47 particles with the Riesz repulsion 1/r⁶ in a periodic 2D cell

47 identical classical particles lie in a periodic cell of area 47, which is a 1 : 3 rectangle. They and their images interact by v(r) = 1/r⁶. Enclose e₀, the least value of the energy per particle e.

Bounds, including those on the frustration, are rounded outwards (lower ones down, upper ones up). Gaps come from the printed bounds.

The edges are 3.958, 11.874, and the wave exp(2πik·x) with indices (n₁ n₂) has k² = q/141, where q = 9n₁² + n₂². Take Ewald's split v = s + w with s = ∫ exp(−τr²) τ² dτ/Γ(3) over τ > π, and let a hat denote the Fourier transform. Then e = b + ½ Σ s(r) + ½ Σ m ŵ(k). The first sum is over a particle's partners and images, averaged over particles, and the second over k ≠ 0, with m = |Σ exp(2πik·x)|²/2209. The constant is b = [ŵ(0) − w(0)]/2 = 1.29193. Both sums are nonnegative, so e₀ ≥ 1.291.

A Bravais lattice fits if its reciprocal basis has integer indices with determinant ±47. The best found are:
basis | q | first three r (partners) | ½ Σ s | ½ Σ m ŵ | e, at most
(3 −8) (4 5) | 145, 169 | 1.014 (2), 1.095 (2), 1.124 (2) | 0.6239 | 0.2061 | 2.1220
(4 1) (1 12) | 145, 153 | 1.014 (2), 1.042 (2), 1.197 (2) | 0.66738 | 0.21487 | 2.1742
(3 7) (2 −11) | 130, 157 | 0.96 (2), 1.055 (2), 1.307 (2) | 0.8238 | 0.2434 | 2.360
(1 11) (4 −3) | 130, 153 | 0.96 (2), 1.042 (2), 1.402 (2) | 0.8471 | 0.2483 | 2.388
None of 304 numerical descents beats the first.

Following Delsarte and Yudin, move a function g(x) = Σ g_k cos(2πk·x)/47 from the first sum to the second. Both stay nonnegative if g lies below s summed over images and g_k ≥ −ŵ(k), and the bound rises by [g₀ − g(0)]/2. Linear programs find g, and Taylor bounds on boxes prove the inequality. Gaps are relative to the 0.830 between b and the upper bound. Unused waves have g_k = 0, so their ½ Σ m ŵ is dropped, which is listed for the best trial on the same scale. The relaxed (dual) optimum can give an unused wave an impossible m ≤ −0.002, and the first with k² < 5.5 is named.
q up to | waves | lower bound | gap | dropped | violated | seconds
45 | 52 | 1.377 | 90% | 25% | m(0 7) = −0.31 | 0.5
90 | 100 | 1.716 | 49% | 25% | m(3 4) = −0.37 | 0.7
157 | 168 | 1.863 | 31% | 12% | m(0 14) = −0.11 | 0.8
313 | 324 | 2.0689 | 6.4% | under 0.1% | m(0 18) = −0.034 | 0.9
468 | 496 | 2.0788 | 5.2% | under 0.1% | m(0 22) = −0.012 | 3.3
709 | 736 | 2.0792 | 5.2% | under 0.1% | m(4 24) = −0.041 | 4.5
So 2.0792 ≤ e₀ ≤ 2.1220.

Some waves of the best certificate, with m averaged over those related by symmetry (uncertified; 0 means zero within the solvers' tolerance):
indices | number | q | k | ŵ | ŵ + g_k | m, relaxed | m, trial
(0 1) | 2 | 1 | 0.084 | 7.42 | 12.4 | 0 | 0
(0 2) | 2 | 4 | 0.168 | 6.58 | 11.2 | 0 | 0
(0 3) | 2 | 9 | 0.253 | 5.45 | 9.50 | 0 | 0
(1 11) | 4 | 130 | 0.960 | 0.157 | 0.061 | 0 | 0
(2 10) | 4 | 136 | 0.982 | 0.134 | 0.039 | 0 | 0
(0 12) | 2 | 144 | 1.011 | 0.108 | 0 | 0.029 | 0
(4 0) | 2 | 144 | 1.011 | 0.108 | 6.2×10⁻⁵ | 0 | 0
(3 8) | 4 | 145 | 1.014 | 0.105 | 0.010 | 0 | 0.50
(4 1) | 4 | 145 | 1.014 | 0.105 | 0 | 0.0039 | 0
(4 2) | 4 | 148 | 1.025 | 0.0973 | 0.00027 | 0 | 0
(1 12) | 4 | 153 | 1.042 | 0.0853 | 0 | 0.14 | 0
(4 3) | 4 | 153 | 1.042 | 0.0853 | 0 | 0.13 | 0
(2 11) | 4 | 157 | 1.055 | 0.0768 | 0 | 0.033 | 0
(4 4) | 4 | 160 | 1.065 | 0.0711 | 0 | 0.33 | 0
(3 9) | 4 | 162 | 1.072 | 0.0674 | 0 | 0.47 | 0
(0 13) | 2 | 169 | 1.095 | 0.0562 | 0 | 0.016 | 0
(4 5) | 4 | 169 | 1.095 | 0.0562 | 0 | 0.051 | 0.50
(1 13) | 4 | 178 | 1.124 | 0.0445 | 0 | 0.32 | 0.50
(2 12) | 4 | 180 | 1.130 | 0.0423 | 0 | 0.0033 | 0
(4 6) | 4 | 180 | 1.130 | 0.0423 | 0 | 0.014 | 0
Over all waves, and from unrounded values, the trial's ½ Σ (ŵ + g_k) m is 38% of the gap, with 23% from (3 8), and its pairs' s − g is the rest.

The infinite triangular crystal has e = 2.07063. This cell provably frustrates it, by between 0.0085 and 0.052 per particle.